A particle in a polyiamond of 36 triangles

▲A ▼B ▲C ▼D ▲E ·· ▲F ▼G ▲H ▼I ··
▼J ▲K ▼L ▲M ▼N ▲O ▼P ▲Q ▼R ▲S ▼T
·· ▼U ▲V ▼W ▲X ▼Y ▲Z ▼a ▲b ▼c ··
·· ·· ▼d ▲e ▼f ▲g ▼h ·· ·· ·· ··
·· ·· ·· ▼i ·· ▼j ·· ·· ·· ·· ··

These equilateral triangles of side 1 are joined along their common edges. Bound the lowest eigenvalue λ₁ of the continuum −∇² with hard walls. Which corners limit the accuracy?

Bounds are rounded outwards (lower ones down, upper ones up), and the tabulated levels μ are rounded down. Gaps come from the printed bounds.

The area is 9√3, so Faber–Krahn gives λ₁ ≥ 1.165. Along the three lattice directions, chord lengths ℓ are at most (5, 5, 5) in X; (6, 5, 4) in O; (5, 5, 4) in Y and Z. Each chord costs at least π²/ℓ², |∇ψ|² is 2/3 of the three squared derivatives' sum, and no triangle, listed or not, has a smaller Σ1/ℓ² than the first, so λ₁ ≥ (2π²/3)(1/25 + 1/25 + 1/25) ≥ 0.7895.

Crouzeix–Raviart functions are linear on each triangle and match only at edge midpoints. Their lowest level μ obeys μu = 16u − 4s, where s sums u over the other edges of an edge's two triangles. By Collatz–Wielandt, the largest s/u for any positive u on the 44 inner edges bounds μ from below:

edge | u | s | s/u ≤
AB | 9 | 10 + 22 = 32 | 3.556
AJ | 10 | 9 + 24 = 33 | 3.300
BC | 22 | 9 + 25 + 46 = 80 | 3.637
CD | 25 | 22 + 46 + 21 = 89 | 3.560
CL | 46 | 22 + 25 + 47 + 71 = 165 | 3.587
DE | 21 | 25 + 51 = 76 | 3.620
EN | 51 | 21 + 80 + 83 = 184 | 3.608
FG | 17 | 44 + 17 = 61 | 3.589
FP | 44 | 17 + 78 + 64 = 159 | 3.614
GH | 17 | 17 + 14 + 31 = 62 | 3.648
HI | 14 | 17 + 31 = 48 | 3.429
HR | 31 | 17 + 14 + 51 + 31 = 113 | 3.646
JK | 24 | 10 + 47 + 30 = 87 | 3.625
KL | 47 | 46 + 24 + 30 + 71 = 171 | 3.639
KU | 30 | 24 + 47 + 38 = 109 | 3.634
LM | 71 | 46 + 47 + 80 + 85 = 258 | 3.634
MN | 80 | 51 + 71 + 85 + 83 = 290 | 3.625
MW | 85 | 71 + 80 + 69 + 90 = 310 | 3.648
NO | 83 | 51 + 80 + 78 + 93 = 302 | 3.639
OP | 78 | 44 + 83 + 93 + 64 = 284 | 3.642
OY | 93 | 83 + 78 + 95 + 83 = 339 | 3.646
PQ | 64 | 44 + 78 + 51 + 60 = 233 | 3.641
QR | 51 | 31 + 64 + 60 + 31 = 186 | 3.648
Qa | 60 | 64 + 51 + 64 + 39 = 218 | 3.634
RS | 31 | 31 + 51 + 14 + 17 = 113 | 3.646
ST | 14 | 31 + 17 = 48 | 3.429
Sc | 17 | 31 + 14 + 16 = 61 | 3.589
UV | 38 | 30 + 69 + 38 = 137 | 3.606
VW | 69 | 85 + 38 + 38 + 90 = 251 | 3.638
Vd | 38 | 38 + 69 + 31 = 138 | 3.632
WX | 90 | 85 + 69 + 95 + 79 = 328 | 3.645
XY | 95 | 93 + 90 + 79 + 83 = 345 | 3.632
Xf | 79 | 90 + 95 + 51 + 52 = 288 | 3.646
YZ | 83 | 93 + 95 + 64 + 50 = 302 | 3.639
Za | 64 | 60 + 83 + 50 + 39 = 232 | 3.625
Zh | 50 | 83 + 64 + 35 = 182 | 3.640
ab | 39 | 60 + 64 + 16 = 140 | 3.590
bc | 16 | 17 + 39 = 56 | 3.500
de | 31 | 38 + 51 + 23 = 112 | 3.613
ef | 51 | 79 + 31 + 23 + 52 = 185 | 3.628
ei | 23 | 31 + 51 = 82 | 3.566
fg | 52 | 79 + 51 + 35 + 24 = 189 | 3.635
gh | 35 | 50 + 52 + 24 = 126 | 3.600
gj | 24 | 52 + 35 = 87 | 3.625

So μ ≥ 16 − 4×62/17 = 24/17, from GH, MW and QR. Liu's bound 1/λ₁ ≤ 1/μ + (0.1893h)² allows for what such functions miss on triangles of side h. With h = 1 it gives λ₁ ≥ 1.343. From above, take a continuous piecewise linear ψ with these values on the lattice with h = 1/2, where dots lie on the wall:

     ·   ·   ·   ·   ·       ·   ·   ·   ·   ·
   ·   3   5   6   5   ·   ·   3   3   1   ·
 ·   3   7  11  12   9   ·   6   6   4   ·   ·   ·
   ·   6  12  16  17  14  12  10   8   4   1   ·
     ·   8  15  19  20  18  14  10   6   3   ·
       ·   9  16  20  19  16  10   5   3   ·
         ·   8  14  16  14   9   ·   ·   ·
           ·   6   9   9   6   ·
             ·   3   ·   3   ·
               ·   ·   ·   ·
                 ·       ·

With Σψ² = 6100 and Σψψ′ = 16292 over neighbouring pairs, λ₁ ≤ 32(18300 − 16292)/(18300 + 16292) ≤ 1.858. On finer meshes, the same two methods give:

h | edges | μ | lower | upper | gap/upper | time
1/2 | 196 | 1.613 | 1.590 | 1.849 | 14% | 10 ms
1/4 | 824 | 1.6717 | 1.665 | 1.760 | 5.4% | 20 ms
1/8 | 3376 | 1.695 | 1.693 | 1.731 | 2.2% | 50 ms
1/16 | 13664 | 1.7047 | 1.704 | 1.719 | 0.87% | 0.7 s (also bounding λ₂ to λ₅)

The finest mesh also proves λ₂ ≥ ρ = 3.01. For a normalized trial state u of energy Λ < ρ and a field σ with div σ = −Λu, let η² = ∫|σ − ∇u|². Lehmann–Goerisch gives 1/λ₁ ≤ 1/Λ + ρη²/(Λ²(ρ − Λ)).

degree | triangles | η² | lower | upper Λ | gap/upper | time
2 | 144 | 0.027 | 1.669 | 1.731 | 3.6% | 20 ms
4 | 144 | 0.0070 | 1.699 | 1.716 | 0.99% | 30 ms
2 | 240, graded | 0.00362 | 1.7063 | 1.71474 | 0.49% | 20 ms
4 | 336, graded | 3.3×10⁻⁵ | 1.711528 | 1.711605 | 0.0045% | 60 ms

At a corner of angle θ, ψ grows as r to the power 180°/θ. With degree 4 and no grading, the small triangles that touch singular corners hold these shares of η²:

corner shared by | angle | exponent | share
EFNOP | 300° | 3/5 | 64.0%
efgij | 300° | 3/5 | 24.0%
HIRST | 300° | 3/5 | 5.8%
Zabh | 240° | 3/4 | 5.7%
the other five together | – | – | 0.1%

The rest of the mesh holds 0.4%.